Bounds on the lowest ²Σ⁺ and ⁴Σ⁺ levels of three electrons on charges 3/2, 3/2 and 1 (line, R = 2.5 bohr)

Three electrons move in the continuum around fixed point charges: X(1), X(2) and X(3) lie on a line in that order, with spacing R, where R = 2.5. In atomic units Ĥ = h₁ + h₂ + h₃ + 1/r₁₂ + 1/r₁₃ + 1/r₂₃, with h = −∇²/2 − (3/2)/r_X(1) − (3/2)/r_X(2) − 1/r_X(3). Energies omit the Coulomb energy among the centres, (3/2)/2.5 + (9/4)/2.5 + (3/2)/5 = 1.8. The point group is C∞v, of whose rotations about the z axis only multiples of 45° are used to sort the states. In each of the sectors ²Σ⁺ (totally symmetric) and ⁴Σ⁺, the levels are E₀ ≤ E₁ ≤ …, with each multiplet counted once. Enclose E₀.

Bounds are rounded outwards (lower ones and ρ down, upper ones up). Percentage gaps come from the printed numbers.

The simplest bound unites the centres. With the hydrogen-like g_A = −∇²/2 − 4/r_A, h = (3/8)g_X(1) + (3/8)g_X(2) + (1/4)g_X(3), so dropping the repulsion and filling each g's shells gives at least −18 for doublets (1s² 2s) and −12 for quartets (1s 2s 2p). The states of h below −0.421 are counted by the eigenvalues above 1 of its Birman–Schwinger kernel. Expanding that in 1518 Sturmians, with a bound on the rest, shows that eigenvalue number 26 is at most 0.978, so there are only 25: 9×σ + 5×π + 2×δ + φ. Gaussian orbitals |i⟩ approximate those, and 3×σ + 2×π more allow for correlation. Bounds on their residuals prove h ≥ Σ eᵢ|i⟩⟨i| − 0.421(1 − P), where P projects on all 32. These are the main ones used below, with their radius about the centre of charge, their mean inverse distance from each kind of centre (which shows where they sit) and their e:

orbital | √⟨r²⟩ | ⟨1/r_X(1)⟩ | ⟨1/r_X(2)⟩ | ⟨1/r_X(3)⟩ | e
1σ | 1.40 | 0.60 | 1.30 | 0.36 | −2.1695
2σ | 2.22 | 1.31 | 0.66 | 0.27 | −1.8592
3σ | 2.88 | 0.27 | 0.51 | 1.04 | −1.3430
1π | 2.51 | 0.39 | 0.50 | 0.30 | −1.0799
4σ | 3.1 | 0.41 | 0.48 | 0.26 | −0.8890
5σ | 3.7 | 0.46 | 0.39 | 0.31 | −0.8015
6σ | 4.0 | 0.39 | 0.34 | 0.37 | −0.6829
1δ | 3.9 | 0.27 | 0.31 | 0.24 | −0.6596
1φ | 5.6 | 0.19 | 0.21 | 0.18 | −0.4314

Without repulsion a configuration has its bare energy, the sum of its e. Bazley's projection restores part of the repulsion: by Cauchy–Schwarz, 1/r₁₂ is at least the operator that is (Q r₁₂ Q)⁻¹ on a set Q of orbital pairs and 0 elsewhere. One use of it is to split Ĥ into pairs, as half the sum of hᵢ + hⱼ + 2/rᵢⱼ. Each term is then above −3.289 (³Σ⁺) as a triplet and −3.333 (¹Σ⁺) as a singlet. That gives (3/4)(−3.289 − 3.333) ≥ −4.967 for doublets, which have on average 3/2 pairs of each kind, and (3/2)(−3.289) ≥ −4.934 for quartets, whose three pairs are all triplets. With the three projected repulsions kept together, a state with an electron outside P is only known to lie above the other two electrons' bound plus that electron's −0.421. That is a ceiling on the bounds, at −3.754 − 0.421 = −4.175 for doublets and −3.647 − 0.421 = −4.068 for quartets. With all pairs in Q, the sectors with the lowest bounds are:

sector | lowest configuration | bare | configurations | E₀ ≥
²Σ⁺ | (1σ)² 2σ | −2.1695 − 2.1695 − 1.8592 = −6.1982 | 1348 | −4.693
²Π | (1σ)² 1π | −2.1695 − 2.1695 − 1.0799 = −5.4189 | 1869 | ceiling
²Δ | (1σ)² 1δ | −2.1695 − 2.1695 − 0.6596 = −4.9986 | 1322 | ceiling
²Φ | (1σ)² 1φ | −2.1695 − 2.1695 − 0.4314 = −4.7704 | 859 | ceiling
²Σ⁻ | 1σ (1π)² | −2.1695 − 1.0799 − 1.0799 = −4.3293 | 776 | ceiling
⁴Σ⁺ | 1σ 2σ 3σ | −2.1695 − 1.8592 − 1.3430 = −5.3717 | 540 | −4.385
⁴Π | 1σ 2σ 1π | −2.1695 − 1.8592 − 1.0799 = −5.1086 | 859 | ceiling
⁴Δ | 1σ 2σ 1δ | −2.1695 − 1.8592 − 0.6596 = −4.6883 | 598 | ceiling
⁴Φ | 1σ 2σ 1φ | −2.1695 − 1.8592 − 0.4314 = −4.4601 | 381 | ceiling
⁴Σ⁻ | 1σ (1π)² | −2.1695 − 1.0799 − 1.0799 = −4.3293 | 440 | ceiling

The next bare energies in ²Σ⁺ are 1σ (2σ)² at −5.8879, (1σ)² 3σ at −5.6820 and 1σ 2σ 3σ at −5.3717. The next bare energies in ⁴Σ⁺ are 1σ 2σ 4σ at −4.9177, 1σ 2σ 5σ at −4.8302 and 1σ 2σ 6σ at −4.7116. With Q limited to pairs of the lowest orbitals (26 s in all), the ceiling and the first two levels' bounds are:

orbitals | ²Σ⁺ ceiling | E₀ ≥ | E₁ ≥ | ⁴Σ⁺ ceiling | E₀ ≥ | E₁ ≥
2 | −4.206 | −5.128 | −5.013 | −4.091 | −5.013 | −4.559
3 | −4.200 | −4.758 | −4.668 | −4.085 | −4.553 | −4.466
5 | −4.198 | −4.755 | −4.666 | −4.085 | −4.553 | −4.466
8 | −4.196 | −4.745 | −4.576 | −4.085 | −4.465 | −4.423
12 | −4.190 | −4.730 | −4.515 | −4.076 | −4.405 | −4.268
18 | −4.188 | −4.726 | −4.511 | −4.076 | −4.401 | −4.103
25 | −4.187 | −4.723 | −4.508 | −4.074 | −4.398 | ceiling
28 | −4.182 | −4.711 | −4.502 | −4.072 | −4.393 | ceiling
32 | −4.175 | −4.693 | −4.487 | −4.068 | −4.385 | ceiling

For a normalized ψ of K symmetrized correlated Gaussians, λ = ⟨Ĥ⟩ is an upper bound and r = (Ĥ − λ)ψ is the residual. If λ < ρ ≤ E₁, then (Ĥ − E₀)(Ĥ − ρ) ≥ 0, which gives Temple's E₀ ≥ λ − ‖r‖²/(ρ − λ). Even with half its kinetic energy, h is certified to stay above −3.6. So with T the electrons' kinetic energy and any s > 0, Ĥ + c ≥ (T + s)/2 for c = 10.8 + s/2. Dividing the product by Ĥ + c discounts the residual's short wavelengths, and gives the weighted bound E₀ ≥ λ − μ(ρ + c)/(ρ − λ) for a certified μ ≥ 2⟨r|(T + s)⁻¹|r⟩. Both norms are rounded up far enough to cover the rounding of λ.

²Σ⁺ has ρ = −4.487, s = 2 and c = 11.8:

K | λ | ‖r‖² | μ | Temple's bound | weighted bound | seconds
4 | −4.501 | 3.08 | 0.158 | −224.6 | −87.034 | 0.3
8 | −4.572 | 2.60 | 0.103 | −35.2 | −13.434 | 0.6
16 | −4.609 | 1.95 | 0.0527 | −20.6 | −7.768 | 1.3
32 | −4.631 | 1.47 | 0.0247 | −14.9 | −5.886 | 2.9
64 | −4.641 | 0.949 | 0.00869 | −10.81 | −5.054 | 9.6
128 | −4.644 | 0.534 | 0.00254 | −8.05 | −4.763 | 35
256 | −4.6454 | 0.275 | 0.000560 | −6.39 | −4.6713 | 140

In the last row ρ − λ = 0.1584, so the weighted bound subtracts 0.000560·7.313/0.1584 ≤ 0.0259.

⁴Σ⁺ has ρ = −4.068, s = 2 and c = 11.8:

K | λ | ‖r‖² | μ | Temple's bound | weighted bound | seconds
4 | −4.270 | 3.36 | 0.152 | −21.0 | −10.089 | 0.2
8 | −4.326 | 2.35 | 0.0573 | −13.44 | −6.044 | 0.4
16 | −4.350 | 1.59 | 0.0248 | −9.99 | −5.030 | 1.2
32 | −4.359 | 1.10 | 0.00864 | −8.14 | −4.589 | 3.0
64 | −4.3633 | 0.580 | 0.00234 | −6.33 | −4.4246 | 10
128 | −4.3641 | 0.269 | 0.000520 | −5.273 | −4.3777 | 35
256 | −4.36434 | 0.137 | 0.000113 | −4.827 | −4.36729 | 150

In the last row ρ − λ = 0.29634, so the weighted bound subtracts 0.000113·7.732/0.29634 ≤ 0.00295.

Here are the lower bounds together. In brackets is each one's gap to the best upper bound, relative to the ionization energy (the ion's ground energy, from a separate trial function, less this level's upper bound: −3.738 + 4.645 = 0.907 for ²Σ⁺) and the mean electron repulsion (0.958 for ⁴Σ⁺).

method | ²Σ⁺ | ⁴Σ⁺
united centres | −18 (1472%) | −12 (797%)
bare | −6.1982 (171%) | −5.3717 (105%)
pairs | −4.967 (35%) | −4.934 (59%)
Bazley, 32 orbitals | −4.693 (5.2%) | −4.385 (2.2%)
Temple | −6.39 (192%) | −4.827 (48%)
weighted | −4.6713 (2.9%) | −4.36729 (0.31%)
E₀ ∈ | [−4.6713, −4.6454] | [−4.36729, −4.36434]

⁴Σ⁺ − ²Σ⁺ is in [0.27811, 0.30696], and the first row whose bound on ⁴Σ⁺ proves that order is "Bazley, 32 orbitals". Adding 1.8 for the centres puts ²Σ⁺ below −2.845, at least 0.095 below separated centres with one 1s electron on a charge 3/2, one 1s electron on another charge 3/2 and one 1s electron on a charge 1 (−9/8 − 9/8 − 1/2 = −2.75), which is not the only way to break up. Adding 1.8 for the centres puts ⁴Σ⁺ above −2.568, at least 0.182 above separated centres with one 1s electron on a charge 3/2, one 1s electron on another charge 3/2 and one 1s electron on a charge 1. The lowest doublet is ²Σ⁺, as the same methods give at least −4.175 in every other sector. The lowest quartet is ⁴Σ⁺, as the same methods give at least −4.068 in every other sector. The last trial functions have these means, which are not bounds (Σ runs over the electrons or their pairs, and equivalent centres are averaged):

state | kinetic energy | r₁₂ | Σ1/rᵢⱼ | Σ1/r_X(1) | Σ1/r_X(2) | Σ1/r_X(3)
²Σ⁺ | 2.637 | 2.97 | 1.293 | 2.264 | 2.606 | 1.270
⁴Σ⁺ | 3.081 | 3.71 | 0.958 | 2.141 | 2.350 | 1.667